A strict-correlation bound on the ground state of two electrons hopping on 6 sites in a row

A finite lattice model has two spin-polarized electrons, at most one per site. The sites are at A 0, B 1, C 2, D 3, E 4, F 5. The Coulomb pair energy 120/r is rounded to w = 120, 60, 40, 30, 24 at distances r = 1, 2, 3, 4, 5. An attraction −w to F (−170 on the site itself) gives the rounded site energies v = A −24, B −30, C −40, D −60, E −120, F −170. With n_i counting the particles on site i, the Hamiltonian is Ĥ = T + Σ v_i n_i + W, where W is the total repulsion and T hops with amplitude −t = −10 along the bonds AB, BC, CD, DE, EF. E₀ is its lowest eigenvalue.

Bounds are rounded outwards (lower ones down, upper ones up). Gaps come from the printed numbers.

The pair energies are
    B   C   D   E   F
A 120  60  40  30  24
B     120  60  40  30
C         120  60  40
D             120  60
E                 120

Upper bounds. Without hopping, a best configuration (list of occupied sites) is AF, with repulsion 24 and site energy −194, so E₀ ≤ −170. A trial vector from diagonalizing 15 states gives E₀ ≤ −188.581, with ⟨n⟩ = A 0.10, B 0.28, C 0.34, D 0.22, E 0.08, F 0.98. Gaps are relative to the 18.581 that hopping gains.

Lower bounds. For any potential u, Ĥ = (T + Σ (v_i + u_i) n_i) + (W − Σ u_i n_i). The first part describes free fermions, and is at least the sum of its lowest filled levels, which are rounded down here. The second is classical, and is at least its minimum over the 15 configurations.
1. Take u = 0. The filled levels sum to −171.959 − 119.722 = −291.681. The classical minimum is 24, at AF. So E₀ ≥ −267.681 (gap 426%).
2. Take u = −v, which leaves bare hopping. The filled levels sum to −18.020 − 12.470 = −30.490. The classical minimum is 24 − 194 = −170, at AF (tied with BF, CF, DF and EF). So E₀ ≥ −200.490 (gap 64%).
3. Take the mean field of the trial occupations, Σ_{j≠i} w_ij ⟨n_j⟩, rounded and shifted: u = (42, 52, 63, 83, 132, 0). The filled levels sum to −170.550 + 3.317 = −167.233. The classical minimum is 30 − 174 = −144, at AE (tied with BE). So E₀ ≥ −311.233 (gap 660%).
4. Maximize over u, which is Kohn–Sham theory with the strictly correlated functional, and round: u = (0, 6, 16, 36, 96, 90). The filled levels sum to −81.786 − 41.138 = −122.924. The classical minimum is 30 − 96 = −66, at AE (tied with AF, BF, CF, DF and EF). So E₀ ≥ −188.924 (gap 1.8%).

Before u is rounded, mixtures of the free ground states and of the classical minima share one density, A 0.09, B 0.27, C 0.34, D 0.24, E 0.09, F 0.97 (uncertified). The determinant of the filled levels is itself a trial state, with energy at most −188.3. The gap of 0.343 has two sources: the trial vector lies 0.121 above step 4's sum of levels and 0.222 above its classical minimum. Eight of the vector's likeliest configurations are
configuration | repulsion W | Σu | W − Σu above its minimum | probability
CF | 40 | 106 | 0 | 0.331
BF | 30 | 96 | 0 | 0.272
DF | 60 | 126 | 0 | 0.219
AF | 24 | 90 | 0 | 0.096
EF | 120 | 186 | 0 | 0.064
BE | 40 | 102 | 4 | 0.0071
CE | 60 | 112 | 14 | 0.0064
AE | 30 | 96 | 0 | 0.0028

Changing the hopping, with u optimized anew and each gap relative to that hopping's gain:
t | E₀ ≥, with u = 0 | E₀ ≥, best u | E₀ ≤ | gap
2 | −266.1 | −173.5294 | −173.5148 | 0.42%
8 | −267.1 | −184.888 | −184.666 | 1.5%
10 | −267.7 | −188.924 | −188.581 | 1.8%
20 | −272.9 | −210.86 | −209.54 | 3.3%
80 | −390.8 | −370.52 | −364.17 | 3.3%
200 | −741.1 | −722.48 | −714.56 | 1.5%